The Neumann gap of a polyomino of 15 squares

· · A · · ·
· · B C · D
· E F G H I
· · J K · L
M N O · · ·

With ∂ψ/∂n = 0 on the boundary of these 15 unit squares, the continuum −∇² has λ₁ = 0. Bound λ₂. Where does the comparison with a graph lose?

Bounds are rounded outwards (lower ones down, upper ones up). Widths come from the printed bounds.

Let m be the mean of ψ on a square. Over adjacent pairs, Σ(m − m′)² ≤ ∫|∇ψ|², and the variance within the squares is at most ∫|∇ψ|²/π². Adding the variances between and within them gives 1/λ₂ ≤ 1/a + 1/π², where a is the gap of the squares' graph Laplacian.

Dropping CG and GK leaves a tree. Join every pair of squares by its path. By Cauchy–Schwarz, 15/a is at most the largest total length of the paths through one link.

link | smaller side | sizes | each side's summed distances to it | total length
FG | DGHIL | 5, 10 | 9, 18 | 5×10 + 10×9 + 5×18 = 230
FJ | JKMNO | 5, 10 | 7, 20 | 5×10 + 10×7 + 5×20 = 220
GH | DHIL | 4, 11 | 5, 28 | 4×11 + 11×5 + 4×28 = 211
HI | DIL | 3, 12 | 2, 39 | 3×12 + 12×2 + 3×39 = 177
JO | MNO | 3, 12 | 3, 31 | 3×12 + 12×3 + 3×31 = 165
BF | ABC | 3, 12 | 2, 27 | 3×12 + 12×2 + 3×27 = 141
NO | MN | 2, 13 | 1, 43 | 2×13 + 13×1 + 2×43 = 125
MN | M | 1, 14 | 0, 56 | 14 + 56 = 70
DI | D | 1, 14 | 0, 52 | 14 + 52 = 66
IL | L | 1, 14 | 0, 52 | 14 + 52 = 66
AB | A | 1, 14 | 0, 40 | 14 + 40 = 54
BC | C | 1, 14 | 0, 40 | 14 + 40 = 54
JK | K | 1, 14 | 0, 36 | 14 + 36 = 50
EF | E | 1, 14 | 0, 31 | 14 + 31 = 45

So a ≥ 3/46 and λ₂ ≥ 0.0647. The full Laplacian has the diagonal (1, 3, 2, 1, 1, 4, 4, 2, 3, 3, 2, 1, 1, 2, 2). With 0.129 taken off it, the pivots are 0.871, 1.72, 1.29, 0.871, 0.871, 1.88, 1.98, 1.37, 0.991, 1.85, −0.416, 0.768, 0.871, 0.723, 0.0071. Only K's is negative, so a > 0.129 and λ₂ ≥ 0.127. From above, try a bilinear ψ with these corner values:

  ·   ·   0   0   ·   ·   ·
  ·   ·   0  −1  −1 −19 −18
  ·   4   2   0  −4 −15 −18
  ·   3   4   3  −3 −15 −18
 22  20  13   7   3 −19 −18
 22  20  15  13   ·   ·   ·

Summed from A to O, ∫|∇ψ|² = (4 + 28 + 46 + 46 + 12 + 52 + 178 + 796 + 54 + 352 + 304 + 46 + 24 + 226 + 208)/6 = 396, ∫ψ² = (4 + 16 + 100 + 11044 + 384 + 208 + 124 + 3478 + 9828 + 1810 + 376 + 11044 + 15888 + 10516 + 5284)/36 = 5842/3 and ∫ψ = 3/2. Without its mean, ψ gives λ₂ ≤ 0.204. On triangles of diameter h, Crouzeix–Raviart elements with Liu's correction, and conforming linear ones, give these lower and upper bounds:

h | edges | lower | upper | width/upper | time
1 | 104 | 0.149 | 0.205 | 27% | 6 ms
1/2 | 388 | 0.161 | 0.184 | 13% | 10 ms
1/4 | 1496 | 0.1676 | 0.1762 | 4.9% | 30 ms
1/8 | 5872 | 0.1700 | 0.1734 | 2.0% | 0.2 s (also bounding λ₃ to λ₆)

Test each step on an accurate normalized trial state, of energy 0.1716 (uncertified). Its Σ(m − m′)² is 0.1305, which is 76% of that energy. Its means carry 98.8% of the norm, and their Rayleigh quotient on the graph is 0.132, against a ≈ 0.130. The largest jumps in m are 0.19 at GH, 0.16 at HI, 0.13 at JO and 0.11 at NO.